Order of two Bloch levels at k = (0, 0, 1/2) in a monoclinic lattice with space group P2₁

A particle in the infinite continuum has H = −∇² + V, with

V = 0.3 C₁ − 0.3 C₂ + 0.2 C₃ − 0.1 C₄
C₁ = cos x
C₂ = sin x sin y
C₃ = cos z
C₄ = sin(x − z) cos y

The coordinates are the phases bᵢ·r of the cell's reciprocal basis, so ∇² = ∂x² + 0.5∂x∂z + 0.75∂y² + 2∂z², with energies in units of ħ²b₁²/2m. Reciprocal vectors G = (h, j, l) have integer entries, and |G|² = h² + 0.5hl + 0.75j² + 2l².

At Bloch vector k = (0, 0, 1/2), sector A is odd under (x, y, z) → (−x, y + π, −z). Sector B is even under (−x, y + π, −z). Bound their lowest levels, E_A and E_B, and Δ = E_B − E_A.

Bounds are rounded outwards (lower ones down, upper ones up). Percentages, and bounds on Δ for this V, come from the printed numbers.

Term by term V ≥ −(0.3×1 + 0.3×1 + 0.2×1 + 0.1×1) = −0.9, and subdividing the cell proves V ≥ v = −0.638.

Sector A has symmetrized waves of kinetic energy 0.5, 1.25, 1.25, …, of which 14 are needed.

function | kinetic energy t | mean square
f₁ = sin(z/2) | 0.5 | 1/2
f₂ = sin(x − z/2) | 1.25 | 1/2
f₃ = cos y cos(z/2) | 1.25 | 1/4
f₄ = sin y cos(z/2) | 1.25 | 1/4
f₅ = sin(x + z/2) | 1.75 | 1/2
f₆ = cos(x − z/2) cos y | 2 | 1/4
f₇ = cos(x − z/2) sin y | 2 | 1/4
f₈ = cos(x + z/2) sin y | 2.5 | 1/4
f₉ = sin(2x − z/2) | 4 | 1/2
f₁₀ = sin(3z/2) | 4.5 | 1/2
f₁₁ = cos(2x − z/2) sin y | 4.75 | 1/4
f₁₂ = sin(x − 3z/2) | 4.75 | 1/2
f₁₃ = cos(x − 3z/2) cos y | 5.5 | 1/4
f₁₄ = cos(2x − 3z/2) cos y | 7.75 | 1/4

C₁f₁ = −(1/2) f₂ + (1/2) f₅
C₂f₁ = (1/2) f₇ − (1/2) f₈
C₃f₁ = −(1/2) f₁ + (1/2) f₁₀
C₄f₁ = −(1/2) f₆ + (1/2) f₁₃
Vf₁ = −0.1 f₁ − 0.15 f₂ + 0.15 f₅ + 0.05 f₆ − 0.15 f₇ + 0.15 f₈ + 0.1 f₁₀ − 0.05 f₁₃
C₁f₂ = −(1/2) f₁ + (1/2) f₉
C₂f₂ = (1/2) f₄ − (1/2) f₁₁
C₃f₂ = (1/2) f₅ + (1/2) f₁₂
C₄f₂ = (1/2) f₃ − (1/2) f₁₄
Vf₂ = −0.15 f₁ − 0.05 f₃ − 0.15 f₄ + 0.1 f₅ + 0.15 f₉ + 0.15 f₁₁ + 0.1 f₁₂ + 0.05 f₁₄

So f₁ has energy θ = 0.5 − 0.1 = 0.4, and squared couplings (after normalization) w₂ = 0.15² = 0.0225, w₅ = 0.15² = 0.0225, w₆ = 0.05²/2 = 0.00125, w₇ = 0.15²/2 = 0.01125, w₈ = 0.15²/2 = 0.01125, w₁₀ = 0.1² = 0.01 and w₁₃ = 0.05²/2 = 0.00125. Orthogonal to f₁ and f₂, H ≥ t + v ≥ 1.25 − 0.638 = 0.612. So E = 0.316 is a lower bound if the Schur complement of H − E on f₁ and f₂ is nonnegative. Each other function lowers that by at most the product of its couplings over t + v − E, which leaves 1/2 × [[a, b], [b, c]], with
a = 0.084 − 0.0225/0.796 − 0.0125/1.046 − 0.01125/1.546 − 0.01/3.546 − 0.00125/4.546 ≥ 0.0334
c = 0.934 − 0.0125/0.296 − 0.01/0.796 − 0.0225/3.046 − 0.02125/3.796 − 0.00125/6.796 ≥ 0.866
|b| = |−0.15 − 0.015/0.796| ≤ 0.1689
As a > 0 and ac ≥ b², E_A ≥ 0.316. From above, f₁ + u f₂ has energy (0.4 − 0.3 u + 1.25 u²)/(1 + u²), and u = 0.17 gives E_A ≤ 0.375.

Sector B starts at t = 0.5, 1.25, 1.25, …, of which 14 are needed.

function | t | mean square
g₁ = cos(z/2) | 0.5 | 1/2
g₂ = cos(x − z/2) | 1.25 | 1/2
g₃ = sin y sin(z/2) | 1.25 | 1/4
g₄ = cos y sin(z/2) | 1.25 | 1/4
g₅ = cos(x + z/2) | 1.75 | 1/2
g₆ = sin(x − z/2) sin y | 2 | 1/4
g₇ = sin(x − z/2) cos y | 2 | 1/4
g₈ = sin(x + z/2) sin y | 2.5 | 1/4
g₉ = cos(2x − z/2) | 4 | 1/2
g₁₀ = cos(3z/2) | 4.5 | 1/2
g₁₁ = sin(2x − z/2) sin y | 4.75 | 1/4
g₁₂ = cos(x − 3z/2) | 4.75 | 1/2
g₁₃ = sin(x − 3z/2) cos y | 5.5 | 1/4
g₁₄ = sin(2x − 3z/2) cos y | 7.75 | 1/4

C₁g₁ = (1/2) g₂ + (1/2) g₅
C₂g₁ = (1/2) g₆ + (1/2) g₈
C₃g₁ = (1/2) g₁ + (1/2) g₁₀
C₄g₁ = (1/2) g₇ + (1/2) g₁₃
Vg₁ = 0.1 g₁ + 0.15 g₂ + 0.15 g₅ − 0.15 g₆ − 0.05 g₇ − 0.15 g₈ + 0.1 g₁₀ − 0.05 g₁₃
C₁g₂ = (1/2) g₁ + (1/2) g₉
C₂g₂ = (1/2) g₃ + (1/2) g₁₁
C₃g₂ = (1/2) g₅ + (1/2) g₁₂
C₄g₂ = −(1/2) g₄ + (1/2) g₁₄
Vg₂ = 0.15 g₁ − 0.15 g₃ + 0.05 g₄ + 0.1 g₅ + 0.15 g₉ − 0.15 g₁₁ + 0.1 g₁₂ − 0.05 g₁₄

Here θ = 0.5 + 0.1 = 0.6, and w₂ = 0.15² = 0.0225, w₅ = 0.15² = 0.0225, w₆ = 0.15²/2 = 0.01125, w₇ = 0.05²/2 = 0.00125, w₈ = 0.15²/2 = 0.01125, w₁₀ = 0.1² = 0.01 and w₁₃ = 0.05²/2 = 0.00125. Keeping g₁ and g₂, with E = 0.509 below 1.25 − 0.638:
a = 0.091 − 0.0225/0.603 − 0.0125/0.853 − 0.01125/1.353 − 0.01/3.353 − 0.00125/4.353 ≥ 0.0274
c = 0.741 − 0.0125/0.103 − 0.01/0.603 − 0.0225/2.853 − 0.02125/3.603 − 0.00125/6.603 ≥ 0.589
|b| = |0.15 − 0.015/0.603| ≤ 0.1252
As a > 0 and ac ≥ b², E_B ≥ 0.509. From above, g₁ + u g₂ has energy (0.6 + 0.3 u + 1.25 u²)/(1 + u²), and u = −0.22 gives E_B ≤ 0.568.

So far 0.134 ≤ Δ ≤ 0.252, which already puts A lower. Now let P project on a sector's n functions of least kinetic energy, listed above or not. Ritz's upper bound ignores the rest. Schur's lower bound keeps the couplings to them, but lowers V to −0.638 among them. Aronszajn's lowers W = V + 0.638 ≥ 0 to WP(PWP)⁻¹PW, and also bounds the second level, which Temple's inequality needs.

sector | n | Ritz (upper) | Schur | Aronszajn | Temple | (upper − best lower)/splitting | time
A | 1 | 0.400 | 0.282 | 0.300 | 0.022 | 50% | 4 ms
A | 4 | 0.374 | 0.317 | 0.324 | 0.292 | 25% | 4 ms
A | 9 | 0.3419 | 0.3382 | 0.3382 | 0.3257 | 1.9% | 4 ms
A | 20 | 0.33916 | 0.33863 | 0.33864 | 0.33624 | 0.26% | 5 ms
A | 45 | 0.3386959 | 0.3386940 | 0.3386940 | 0.3386735 | 0.00096% | 9 ms
B | 1 | 0.60 | 0.42 | 0.44 | −6.07 | 81% | 4 ms
B | 4 | 0.567 | 0.513 | 0.519 | 0.436 | 24% | 4 ms
B | 9 | 0.5406 | 0.5367 | 0.5367 | 0.5127 | 2.0% | 4 ms
B | 20 | 0.53762 | 0.53720 | 0.53721 | 0.53370 | 0.21% | 5 ms
B | 45 | 0.5372568 | 0.5372547 | 0.5372547 | 0.5372157 | 0.0011% | 9 ms

Hence 0.1985588 ≤ Δ ≤ 0.1985628, and A is lower. Among all the levels at this k (uncertified), E_A is band 1 and E_B is band 2.

First-order perturbation theory gives Δ = 0.2. Second order gives 0.4 − 0.0225/0.75 − 0.0225/1.25 − 0.0125/1.5 − 0.01125/2 − 0.01/4 − 0.00125/5 ≈ 0.33529 for A, which is provably too low, by about 1.7% of |Δ|. For B it gives 0.6 − 0.0225/0.75 − 0.0225/1.25 − 0.0125/1.5 − 0.01125/2 − 0.01/4 − 0.00125/5 ≈ 0.53529, which is provably too low, by about 0.99% of |Δ|.

With λV in place of V, second order predicts Δ ≈ 0.2 λ.

λ | predicted | certified Δ
−1 | −0.200 | [−0.199, −0.198]
0.25 | 0.0500 | [0.0499, 0.0500]
0.5 | 0.100 | [0.0998, 0.0999]
1 | 0.200 | [0.198, 0.199]
2 | 0.400 | [0.388, 0.389]
4 | 0.800 | [0.520, 0.521]